The order of the low levels of LiHeH₂⁵⁺ (triangle with a long tail, R = 1.25 bohr)

Two electrons move in the continuum around fixed nuclei: H(1), H(2) and Li form an equilateral triangle of side R, and He is a distance 2R beyond Li, on the line from the triangle's centre, where R = 1.25. In atomic units Ĥ = h₁ + h₂ + 1/r₁₂, with h = −∇²/2 − 1/r_H(1) − 1/r_H(2) − 3/r_Li − 2/r_He. Energies omit the nuclear repulsion, 1/1.25 + 2·3/1.25 + 6/2.5 + 2·2/3.637 ≈ 9.100. The point group is C2v, with H(1) at (0, 0.63, −1.49), H(2) at (0, −0.63, −1.49), Li at (0, 0, −0.40) and He at (0, 0, 2.10). Levels are numbered 1¹A₁, 2¹A₁, … in each sector. How much of their order can be proved?

Bounds are rounded outwards (lower ones down, upper ones up). Gaps come from the printed numbers.

The states of h below −1.37 are counted by the eigenvalues above 1 of its Birman–Schwinger kernel. Expanding that in 1540 Sturmians, with a bound on the rest, shows that eigenvalue number 21 is at most 0.981, so there are only 20: 10×a₁ + 4×b₂ + 4×b₁ + 2×a₂. Gaussian orbitals |i⟩ approximate those, and 3×b₂ + 3×b₁ + 7×a₁ + a₂ more allow for correlation. Bounds on their residuals prove h ≥ Σ eᵢ|i⟩⟨i| − 1.37(1 − P), where P projects on all 34. These are the main ones used below, with their radius about the centre of charge, their mean inverse distance from each kind of centre (which shows where they sit) and their e:

orbital | √⟨r²⟩ | ⟨1/r_H(1)⟩ | ⟨1/r_Li⟩ | ⟨1/r_He⟩ | e
1a₁ | 0.736 | 0.83 | 2.98 | 0.39 | −6.924
2a₁ | 1.81 | 0.76 | 0.74 | 1.04 | −3.888
3a₁ | 1.96 | 0.76 | 0.76 | 1.16 | −3.744
1b₂ | 1.56 | 0.90 | 0.91 | 0.34 | −3.306
1b₁ | 1.5 | 0.66 | 0.92 | 0.36 | −3.073
4a₁ | 1.7 | 0.48 | 0.89 | 0.72 | −2.840
2b₂ | 2.1 | 0.60 | 0.57 | 0.48 | −2.312
2b₁ | 2.2 | 0.44 | 0.51 | 0.53 | −2.169
5a₁ | 2.3 | 0.58 | 0.60 | 0.42 | −2.083

Without repulsion a configuration has its bare energy, the sum of its e. A state with an electron outside P is only known to lie above −6.924 − 1.37 = −8.294, a ceiling on every bound from these orbitals. Bazley's projection restores part of the repulsion: by Cauchy–Schwarz, 1/r₁₂ is at least the operator that is (Q r₁₂ Q)⁻¹ on a set Q of configurations and 0 elsewhere, so that replacement lowers every level. Here Q holds all 1156 products, and the true Ĥ in the same space gives upper bounds (28 s). Each gap is relative to the level's distance below the one-electron ion at −6.919.

level | leading configuration (uncertified) | its bare energy | lower | upper | gap
1¹A₁ | (1a₁)² 96% | −6.924 − 6.924 = −13.848 | −12.267 | −12.121 | 2.8%
1³A₁ | 1a₁ 2a₁ 64% | −6.924 − 3.888 = −10.812 | −10.324 | −10.315 | 0.27%
2¹A₁ | 1a₁ 2a₁ 61% | −6.924 − 3.888 = −10.812 | −10.316 | −10.306 | 0.30%
2³A₁ | 1a₁ 3a₁ 64% | −6.924 − 3.744 = −10.668 | −9.967 | −9.947 | 0.66%
3¹A₁ | 1a₁ 3a₁ 58% | −6.924 − 3.744 = −10.668 | −9.806 | −9.744 | 2.2%
1³B₂ | 1a₁ 1b₂ 98% | −6.924 − 3.306 = −10.230 | −9.476 | −9.456 | 0.79%
1¹B₂ | 1a₁ 1b₂ 95% | −6.924 − 3.306 = −10.230 | −9.389 | −9.350 | 1.6%
1³B₁ | 1a₁ 1b₁ 96% | −6.924 − 3.073 = −9.997 | −9.254 | −9.236 | 0.78%
1¹B₁ | 1a₁ 1b₁ 93% | −6.924 − 3.073 = −9.997 | −9.174 | −9.139 | 1.6%
3³A₁ | 1a₁ 4a₁ 97% | −6.924 − 2.840 = −9.764 | −9.132 | −9.112 | 0.91%
4¹A₁ | 1a₁ 4a₁ 91% | −6.924 − 2.840 = −9.764 | −9.037 | −8.982 | 2.7%
2³B₂ | 1a₁ 2b₂ 94% | −6.924 − 2.312 = −9.236 | −8.731 | −8.707 | 1.3%
2¹B₂ | 1a₁ 2b₂ 93% | −6.924 − 2.312 = −9.236 | −8.728 | −8.703 | 1.4%
2³B₁ | 1a₁ 2b₁ 96% | −6.924 − 2.169 = −9.093 | −8.633 | −8.611 | 1.3%
2¹B₁ | 1a₁ 2b₁ 96% | −6.924 − 2.169 = −9.093 | −8.629 | −8.603 | 1.5%
4³A₁ | 1a₁ 5a₁ 86% | −6.924 − 2.083 = −9.007 | −8.498 | −8.468 | 1.9%
5¹A₁ | 1a₁ 5a₁ 83% | −6.924 − 2.083 = −9.007 | −8.489 | −8.454 | 2.3%

The same calculation puts every other level at −8.370 or above, so exactly 9·1 + 8·3 = 33 states lie lower, counting each level's spin and spatial degeneracy. The proved order is 1¹A₁ < {1³A₁, 2¹A₁} < 2³A₁ < 3¹A₁ < 1³B₂ < 1¹B₂ < 1³B₁ < 1¹B₁ < 3³A₁ < 4¹A₁ < {2³B₂, 2¹B₂} < {2³B₁, 2¹B₁} < {4³A₁, 5¹A₁}, with overlapping enclosures in braces.

Separate Temple–Lehmann bounds with correlated Gaussians narrow 1¹A₁ to [−12.1313440, −12.1313314], 1³A₁ to [−10.315565, −10.315289] and 1³B₂ to [−9.459286, −9.458956].

Where one configuration makes up at least half of both a triplet and a singlet of the same symmetry, the best of these enclosures test Hund's rule. The means are those of the pure configuration in each spin:

configuration | levels | ⟨r₁₂⟩ | ⟨1/r₁₂⟩ | singlet − triplet | lower level
1a₁ 2a₁ | 1³A₁, 2¹A₁ | 1.90, 1.81 | 0.641, 0.758 | [−0.000711, 0.009565] | undecided
1a₁ 3a₁ | 2³A₁, 3¹A₁ | 2.02, 1.96 | 0.600, 0.738 | [0.141, 0.223] | triplet
1a₁ 1b₂ | 1³B₂, 1¹B₂ | 1.46, 1.33 | 0.804, 0.963 | [0.069956, 0.109286] | triplet
1a₁ 1b₁ | 1³B₁, 1¹B₁ | 1.48, 1.36 | 0.801, 0.959 | [0.062, 0.115] | triplet
1a₁ 4a₁ | 3³A₁, 4¹A₁ | 1.81, 1.76 | 0.670, 0.836 | [0.075, 0.150] | triplet
1a₁ 2b₂ | 2³B₂, 2¹B₂ | 2.08, 2.07 | 0.560, 0.575 | [−0.021, 0.028] | undecided
1a₁ 2b₁ | 2³B₁, 2¹B₁ | 2.31, 2.31 | 0.499, 0.508 | [−0.018, 0.030] | undecided
1a₁ 5a₁ | 4³A₁, 5¹A₁ | 2.11, 2.10 | 0.573, 0.603 | [−0.021, 0.044] | undecided